16 particles with the Riesz repulsion 1/r⁶ in a periodic 3D cell

16 identical classical particles lie in a periodic cell of volume 16, which is a right prism over a 60° rhombus, with c/a = √(8/3). They and their images interact by v(r) = 1/r⁶. Enclose e₀, the least value of the energy per particle e.

Bounds, including those on the frustration, are rounded outwards (lower ones down, upper ones up). Gaps come from the printed bounds.

The edges are 2.245, 2.245, 3.666, and the wave exp(2πik·x) with indices (n₁ n₂ n₃) has k² = q/120.952, where q = 32n₁² + 32n₂² + 9n₃² − 32n₁n₂. Take Ewald's split v = s + w with s = ∫ exp(−τr²) τ² dτ/Γ(3) over τ > π, and let a hat denote the Fourier transform. Then e = b + ½ Σ s(r) + ½ Σ m ŵ(k). The first sum is over a particle's partners and images, averaged over particles, and the second over k ≠ 0, with m = |Σ exp(2πik·x)|²/256. The constant is b = [ŵ(0) − w(0)]/2 = 2.5838564. Both sums are nonnegative, so e₀ ≥ 2.58.

A Bravais lattice fits if its reciprocal basis has integer indices with determinant ±16. The best found are:
basis | q | first three r (partners) | ½ Σ s | ½ Σ m ŵ | e, at most
(2 0 0) (0 2 2) (0 2 −2) | 128, 164, 164 | 1.075 (4), 1.122 (6), 1.336 (4) | 0.782529 | 0.303271 | 3.669657
(2 0 1) (0 2 1) (0 0 4) | 137, 137, 144 | 1.037 (2), 1.122 (6), 1.179 (4) | 0.7861 | 0.3031 | 3.6731
(2 0 0) (0 2 2) (1 2 −2) | 128, 164, 132 | 1.075 (4), 1.111 (4), 1.122 (2) | 0.8044 | 0.3117 | 3.7000
(1 2 2) (1 2 −2) (2 0 2) | 132, 132, 164 | 0.972 (2), 1.122 (2), 1.179 (8) | 0.9186 | 0.3225 | 3.825
The best of 304 numerical descents is lower by 0.056054. A particle's nearest partners average 12 at 1.12, and its verified energy gives e₀ ≤ 3.613603.

Following Delsarte and Yudin, move a function g(x) = Σ g_k cos(2πk·x)/16 from the first sum to the second. Both stay nonnegative if g lies below s summed over images and g_k ≥ −ŵ(k), and the bound rises by [g₀ − g(0)]/2. Linear programs find g, and Taylor bounds on boxes prove the inequality. Gaps are relative to the 1.03 between b and the upper bound. Unused waves have g_k = 0, so their ½ Σ m ŵ is dropped, which is listed for the best trial on the same scale. The relaxed (dual) optimum can give an unused wave an impossible m ≤ −0.002, and the first with k² < 5.5 is named.
q up to | waves | lower bound | gap | dropped | violated | seconds
41 | 22 | 2.925 | 67% | 29% | m(1 1 2) = −0.27 | 0.3
81 | 36 | 3.201 | 40% | 29% | m(2 1 1) = −0.27 | 0.4
144 | 98 | 3.421 | 19% | 12% | m(0 0 5) = −0.0088 | 0.6
288 | 250 | 3.5870 | 2.6% | under 0.1% | m(3 3 1) = −0.15 | 0.7
441 | 464 | 3.613315 | 0.028% | under 0.1% | m(3 3 5) = −0.026 | 2.0 (second of two passes)
576 | 700 | 3.613491 | 0.011% | under 0.1% | m(4 2 5) = −0.031 | 5.2
So 3.613491 ≤ e₀ ≤ 3.613603. The smallest gaps also reflect the solver's tolerance, which tightens from row to row.

Some waves of the best certificate, with m averaged over those related by symmetry (uncertified; 0 means zero within the solvers' tolerance):
indices | number | q | k | ŵ | ŵ + g_k | m, relaxed | m, trial
(0 0 1) | 2 | 9 | 0.273 | 6.40 | 9.72 | 0 | 0
(1 1 0) | 6 | 32 | 0.514 | 2.50 | 4.04 | 0 | 0
(0 0 2) | 2 | 36 | 0.546 | 2.15 | 3.50 | 0 | 0
(1 1 1) | 12 | 41 | 0.582 | 1.79 | 2.89 | 0 | 0
(1 1 2) | 12 | 68 | 0.750 | 0.700 | 0.981 | 0 | 0
(0 0 3) | 2 | 81 | 0.818 | 0.455 | 0.538 | 0 | 0
(2 1 0) | 6 | 96 | 0.891 | 0.280 | 0.257 | 0 | 0
(2 1 1) | 12 | 105 | 0.932 | 0.210 | 0.145 | 0 | 0
(1 1 3) | 12 | 113 | 0.967 | 0.163 | 0.092 | 0 | 0
(2 2 0) | 6 | 128 | 1.029 | 0.102 | 0 | 0.017 | 0.063
(2 1 2) | 12 | 132 | 1.045 | 0.0902 | 0 | 0.0013 | 0
(2 2 1) | 12 | 137 | 1.064 | 0.0773 | 0 | 0.24 | 0.19
(0 0 4) | 2 | 144 | 1.091 | 0.0624 | 0 | 0.93 | 1
(2 2 2) | 12 | 164 | 1.164 | 0.0340 | 0 | 0.48 | 0.56
(1 1 4) | 12 | 176 | 1.206 | 0.0237 | 0 | 0.018 | 0
(2 1 3) | 12 | 177 | 1.210 | 0.0230 | 0 | 0.033 | 0
(2 2 3) | 12 | 209 | 1.315 | 0.00889 | 0 | 0.22 | 0.19

The infinite fcc crystal has e = 3.6134803. This cell provably frustrates it, by between 1.0×10⁻⁵ and 0.00013 per particle.